Delsarte–Yudin bounds for 18 particles on the sphere S⁷ with the long-range repulsion −r³

N = 18 classical particles lie on the unit sphere in ℝ⁸, and r is the chord between two. The energy E sums −r³ over all 153 pairs, and E₀ is its minimum. Particles may coincide.

Bounds are rounded outwards (lower ones down, upper ones up) after allowing for numerical error, which can move even a round value. Gaps and the slack on the trial come from the printed bounds.

With t = x·y = 1 − r²/2, a pair has f(t) = −(2 − 2t)^(3/2). The zonal polynomials of S⁷ are P₁ = t, P₂ = (8t² − 1)/7, P₃ = (10t³ − 3t)/7, P₄ = (40t⁴ − 20t² + 1)/21, P₅ = (56t⁵ − 40t³ + 5t)/21, … By the addition theorem, each structure factor S_k = 1 + (1/9) Σ_pairs P_k(t) is a sum of squares. For h = Σ c_k P_k,
E = 162 c₀ − 9 h(1) + Σ_pairs (f − h) + 9 Σ_(k≥1) c_k S_k,
so E₀ ≥ 162 c₀ − 9 h(1) if h ≤ f and c₁, c₂, … ≥ 0. Numerically f = −2.96 + 4.18 P₁ − 0.963 P₂ − 0.147 P₃ − 0.0503 P₄ − 0.0230 P₅ − 0.0123 P₆ + … The negative P₂ term rules out h = f.

Linear programs find h, and interval arithmetic proves h ≤ f. The dual optimum (uncertified) gives a particle w partners at each contact point t, and its first negative S_k shows the least degree worth trying next.
degree | t (w) with w ≥ 0.01 | f(t) | lower bound | next S_k ≤ −0.002 (k ≤ 14) | seconds
1 | −1 (9), 1 (8) | −8, 0 | −648.00001 | – | 0.01

The best of 300 descents puts the particles on 2 sites, to within r = 0.02: 2 sites holding 9. Pairs of sites lie at t = −1 (×1). Its S_k start 0, 18, 0, 18, 0, 18. Its verified energy gives −648.00001 ≤ E₀ ≤ −647.99999. Random positions average −453.5, so the correlation energy (the amount that the upper bound saves) is 194.5. Relative to the correlation energy, the gap is under 0.0001% at degree 1.

A short certificate is exactly
h = −4.0001 + 4 P₁,
with h ≤ f proved on 17 subintervals. It has h(1) = −0.0001 against f(1) = 0, so E₀ ≥ −648.0153. Its slack on the trial is 0.0153. From unrounded values, the S_k supply under 0.1% of that. The table shares out the rest, assigning the trial's pairs to the nearest local minimum of f − h.
t | P₁ | f | h | pairs | share of slack
−1 | −1 | −8.0000 | −8.0001 | 81 | 52.9%
1 | 1 | 0 | −0.0001 | 72 | 47.1%

The same h gives E₀ ≥ −2.00005N² + 0.00005N for every N.
N | lower | trial's sites × occupancy | upper
16 | −512.0120 | 2×8 | −511.9999
17 | −578.02 | 1×9 + 1×8 | −575.99
18 | −648.0153 | 2×9 | −647.99999
19 | −722.02 | 1×10 + 1×9 | −719.99
20 | −800.0190 | 2×10 | −799.9999

Must particles come close? If all pairs have r ≥ r₀, h ≤ f is only needed there, and degree 14 gives E ≥ −647.9142 for r₀ = 0.02. That exceeds the upper bound, so every ground state has a pair with r < 0.02.